A particle in a wavy disc with the harmonics 1 and 2

A hard wall follows (ρ cos t, ρ sin t), with ρ = 1 + 0.2 cos t + 0.2 cos 2t. Bound the lowest eigenvalue λ of the continuum −∇² inside.

Bounds, including those on the sums u and v, are rounded outwards (lower ones down, upper ones up). Percentages come from the printed bounds.

The area is 1.04π, so Faber–Krahn gives λ ≥ 5.560. In polar coordinates, these two sums solve −∇²ψ = k²ψ exactly, for k = 2.39 and 2.48:

u = J₀(2.39r) + 0.44 J₁(2.39r) cos θ + 0.68 J₂(2.39r) cos 2θ − 0.15 J₃(2.39r) cos 3θ
v = J₀(2.48r) + 0.57 J₁(2.48r) cos θ + 0.68 J₂(2.48r) cos 2θ − 0.09 J₃(2.48r) cos 3θ

Along the part of the wall that symmetry doesn't repeat, with each term rounded to three decimals and left out if that gives zero:

t | r | u on the wall | v on the wall
0° | 1.400 | −0.354 + 0.089 + 0.323 − 0.055 = 0.003 | −0.376 + 0.085 + 0.314 − 0.034 = −0.011
15° | 1.366 | −0.336 + 0.100 + 0.283 − 0.037 = 0.010 | −0.362 + 0.101 + 0.277 − 0.024 = −0.008
30° | 1.273 | −0.274 + 0.123 + 0.165 = 0.014 | −0.309 + 0.137 + 0.165 = −0.007
45° | 1.141 | −0.155 + 0.135 + 0.028 = 0.008 | −0.197 + 0.161 + 0.018 = −0.018
60° | 1.000 | 0.008 + 0.115 − 0.146 + 0.029 = 0.006 | −0.038 + 0.143 − 0.151 + 0.019 = −0.027
75° | 0.879 | 0.167 + 0.065 − 0.221 + 0.015 = 0.026 | 0.122 + 0.082 − 0.230 + 0.010 = −0.016
90° | 0.800 | 0.275 − 0.226 = 0.049 | 0.233 − 0.237 = −0.004
105° | 0.775 | 0.310 − 0.066 − 0.188 − 0.011 = 0.045 | 0.269 − 0.086 − 0.197 − 0.007 = −0.021
120° | 0.800 | 0.275 − 0.128 − 0.113 − 0.017 = 0.017 | 0.233 − 0.165 − 0.119 − 0.011 = −0.062
135° | 0.859 | 0.194 − 0.178 − 0.015 = 0.001 | 0.150 − 0.228 − 0.010 = −0.088
150° | 0.927 | 0.102 − 0.211 + 0.135 = 0.026 | 0.056 − 0.267 + 0.141 = −0.070
165° | 0.980 | 0.033 − 0.226 + 0.248 + 0.020 = 0.075 | −0.013 − 0.283 + 0.257 + 0.013 = −0.026
180° | 1.000 | 0.008 − 0.230 + 0.292 + 0.029 = 0.099 | −0.038 − 0.286 + 0.301 + 0.019 = −0.004

A fine grid with a bound on the second derivative proves u ≥ 0.0010 and v ≤ −0.0039 on the whole wall. As v(0) = 1, a nodal domain of v lies inside, so λ ≤ 2.48² = 6.1504. If u were negative somewhere inside, that nodal domain would have the level 2.39², and so by Faber–Krahn an area of at least 1.012π. For r ≤ 0.2, |Jₘ(x)| ≤ (x/2)ᵐ/m! gives u ≥ J₀(0.478) − 0.125 > 0. The remaining area 1π is too small. So u is positive, and by Barta λ ≥ 2.39² = 5.7121. Linear programs for the coefficients, which must leave a margin for the gaps in the grid, give:

highest order | lower | upper | gap/upper | time
0 | 2.95 | 9.63 | 69% | 0.2 s
1 | 3.91 | 9.04 | 57% | 0.4 s
2 | 5.64 | 6.20 | 9.0% | 0.5 s
4 | 5.74 | 6.10 | 5.9% | 0.7 s
7 | 5.882 | 5.960 | 1.3% | 0.9 s
11 | 5.912 | 5.930 | 0.30% | 1.4 s
17 | 5.9177 | 5.9238 | 0.10% | 2.0 s

The best lower bound, 5.9177, beats Faber–Krahn by 6.4%.